Bounds on the magnetization curve of the spin-1/2 Heisenberg antiferromagnet on a 4/9-depleted face-centred cubic lattice, J = (1, 1, 1)

Spins 1/2 sit on an infinite face-centred cubic lattice with 4/9 of its sites removed. Its 3D cell has five sites (A, B1 to B4), and B1(−1,0,0) is B1 shifted by (−1,0,0) cells. Each cell's 16 bonds form three symmetry classes:
class 1, J₁ = 1: A–B1, A–B1(−1,0,0), A–B2, A–B2(−1,0,0), A–B3, A–B3(−1,0,0), A–B4, A–B4(−1,0,0) (making one-dimensional strands)
class 2, J₂ = 1: B1–B4(0,1,0), B1–B4(−1,1,0), B2–B3(0,0,−1), B2–B3(−1,0,−1) (making chains)
class 3, J₃ = 1: B1–B2, B1–B3, B2–B4, B3–B4 (making squares)
H = Σ J Sᵢ·Sⱼ − h Σ Sᶻᵢ counts each bond once, with ħ = 1. Bound the ground-state energy per site e at every h ≥ 0, and the field h* at which all spins become polarized.

Decimal bounds and ranges are rounded outwards (lower ends down, upper ends up). Gaps come from the rounded bounds.

Let c₁, c₂, c₃ be the mean of ⟨S·S⟩ over each class, and m that of ⟨Sᶻ⟩, which by site letter is m = (1/5)m(A) + (4/5)m(B). Then e = (8/5)c₁ + (4/5)c₂ + (4/5)c₃ − hm. A piece with total spin T has Tᶻ ≤ T, so any rising line under its levels, plotted against T, is an operator inequality in Tᶻ. Averaged over the piece's symmetry copies, it holds for these means in any state. S₁, S₂, … are a piece's spins as listed, and a sum of spins shares its letter with its quantum number.

The bond A–B1 has levels −3/4, 1/4 at T = 0, 1, so c₁ ≥ max[−3/4, m(A) + m(B) − 3/4].
The bond B1–B4(0,1,0) likewise gives c₂ ≥ max[−3/4, 2m(B) − 3/4].
The bond B1–B2 likewise gives c₃ ≥ max[−3/4, 2m(B) − 3/4].
(a) On the triangle {A, B1, B2}, T = S₁+S₂+S₃ gives S₁·S₂ + S₁·S₃ + S₂·S₃ = (1/2)T(T+1) − 9/8. Its lowest level for each T is −3/4, 3/4 at T = 1/2, 3/2, and Tᶻ averages to m(A) + 2m(B). So
  2c₁ + c₃ ≥ max[−3/4, (3/2)m(A) + 3m(B) − 3/2].
(b) On the 5-site piece {B1, B4(0,1,0), B4(−1,1,0), A, B2}, K = S₄+S₅, L = S₂+S₃+K and T = S₁+L give 2S₁·L + S₄·S₅ = T(T+1) − L(L+1) + (1/2)K(K+1) − 3/2. Its lowest level for each T is −11/4, −11/4, 9/4 at T = 1/2, 3/2, 5/2, and Tᶻ averages to m(A) + 4m(B). So
  3c₁ + 4c₂ + 2c₃ ≥ max[−11/4, 5m(A) + 20m(B) − 41/4].
(c) On the square pyramid {B1, A, A(1,0,0), B2, B3}, K = S₂+S₃, L = S₄+S₅ and T = S₁+K+L give S₁·K + S₁·L + K·L = (1/2)T(T+1) − (1/2)L(L+1) − (1/2)K(K+1) − 3/8. Its lowest level for each T is −2, −1/2, 2 at T = 1/2, 3/2, 5/2, and Tᶻ averages to 2m(A) + 3m(B). So
  6c₁ + 2c₃ ≥ max[−2, 3m(A) + (9/2)m(B) − 11/4, 5m(A) + (15/2)m(B) − 17/4].

Minimizing e under these, with c₁ ≤ 1/4, c₂ ≤ 1/4, c₃ ≤ 1/4, |m(A)| ≤ 1/2 and |m(B)| ≤ 1/2, gives a broken line:
h | optimal c₁, c₂, c₃ | optimal m(A), m(B) | e ≥
0 to 48/47 | −1/4, −3/8, −1/4 | −1/32, 3/16 | −9/10 − (23/160)h
48/47 to 96/25 | −7/36, −13/36, −13/36 | −1/216, 7/36 | −8/9 − (167/1080)h
96/25 to 30/7 | 1/52, −73/156, −73/156 | 101/234, 11/78 | −28/39 − (233/1170)h
30/7 to 6 | −1/4, 1/4, 1/4 | −1/6, 1/2 | −(11/30)h
above 6 | 1/4, 1/4, 1/4 | 1/2, 1/2 | 4/5 − (1/2)h
As e is concave in h, and its slope is at least −1/2, only the corners need proof, each by a positive combination of the inequalities:
  h = 0: e = (1/5)(2c₁ + c₃) + (1/5)(3c₁ + 4c₂ + 2c₃) + (1/5)(3c₁ + c₃) ≥ −3/20 − 11/20 − 1/5 = −9/10
  h = 48/47: e = (12/47)(c₂ − 2m(B)) + (92/235)(2c₁ + c₃) + (32/235)(3c₁ + 4c₂ + 2c₃) + (8/235)(12c₁ + 4c₃ − 6m(A) − 9m(B)) ≥ −9/47 − 69/235 − 88/235 − 44/235 = −246/235
  h = 96/25: e = (268/375)(c₂ − 2m(B)) + (92/375)(c₃ − 2m(B)) + (8/375)(3c₁ + 4c₂ + 2c₃) + (16/125)(12c₁ + 4c₃ − 6m(A) − 9m(B)) ≥ −67/125 − 23/125 − 22/375 − 88/125 = −556/375
  h = 30/7: e = (4/5)(c₂ − 2m(B)) + (8/35)(c₃ − 2m(B)) + (2/35)(4c₁ + 2c₃ − 3m(A) − 6m(B)) + (4/35)(12c₁ + 4c₃ − 6m(A) − 9m(B)) ≥ −3/5 − 6/35 − 6/35 − 22/35 = −11/7
  h = 6: e = (4/5)(−m(B)) + (4/5)(c₂ − 2m(B)) + (2/5)(4c₁ + 2c₃ − 3m(A) − 6m(B)) ≥ −2/5 − 3/5 − 6/5 = −11/5

Trial states give upper bounds. In the cone state the spins have azimuth 0° at A, 120° at B1, 240° at B2, 240° at B3, 120° at B4, advancing by 0°, 180° and 180° per cell along the axes, and one polar angle θ. So e ≤ −(1/2) sin²θ + (4/5) cos²θ − (1/2)h cos θ, which is least at cos θ = (5/26)h, up to 1.
State 1 has all spins up: c₁ = 1/4, c₂ = 1/4, c₃ = 1/4 and m = 1/2, so e ≤ 4/5 − (1/2)h.

The pieces are added one at a time below. Gaps are relative to 0.500, the size of the trial energy at h = 0. The last column is what the inequalities allow once e is at most the trial energy, before that is rounded.
h | e ≥ from bonds | with (a) | with (b) | with (c) | e ≤ | gap | m over its saturated value
0 | −2.400 | −1.200 | −0.950 | −0.900 | −0.500 (cone) | 80% | ≤ 0.50
1 | −2.400 | −1.300 | −1.100 | −1.044 | −0.548 (cone) | 99% | ≤ 0.63
2 | −2.400 | −1.400 | −1.267 | −1.199 | −0.692 (cone) | 101% | ≤ 0.76
3 | −2.400 | −1.500 | −1.434 | −1.353 | −0.932 (cone) | 84% | 0.02 to 0.85
4 | −2.400 | −1.600 | −1.600 | −1.515 | −1.269 (cone) | 49% | 0.18 to 0.94
5 | −2.400 | −1.900 | −1.900 | −1.834 | −1.701 (cone) | 27% | 0.37 to 1.00

Above h = 6 the lower bound equals the polarized state's energy, so h* ≤ 6. The cone is lower than that state up to h = 26/5. Small tilts εu, with u = 5, −2, −2, −2, −2 on A, B1, B2, B3, B4 and reversed with each step along the second or third axis, do better. As Σ(uᵢ − uⱼ)² is 392, 64 and 0 by class, they change a cell's energy by ε²/2 times hΣSᵢuᵢ² − ΣJSᵢSⱼ(uᵢ − uⱼ)² = (41/2)h − 114, which is negative for h < 228/41. So 5.560 ≤ h* ≤ 6.000.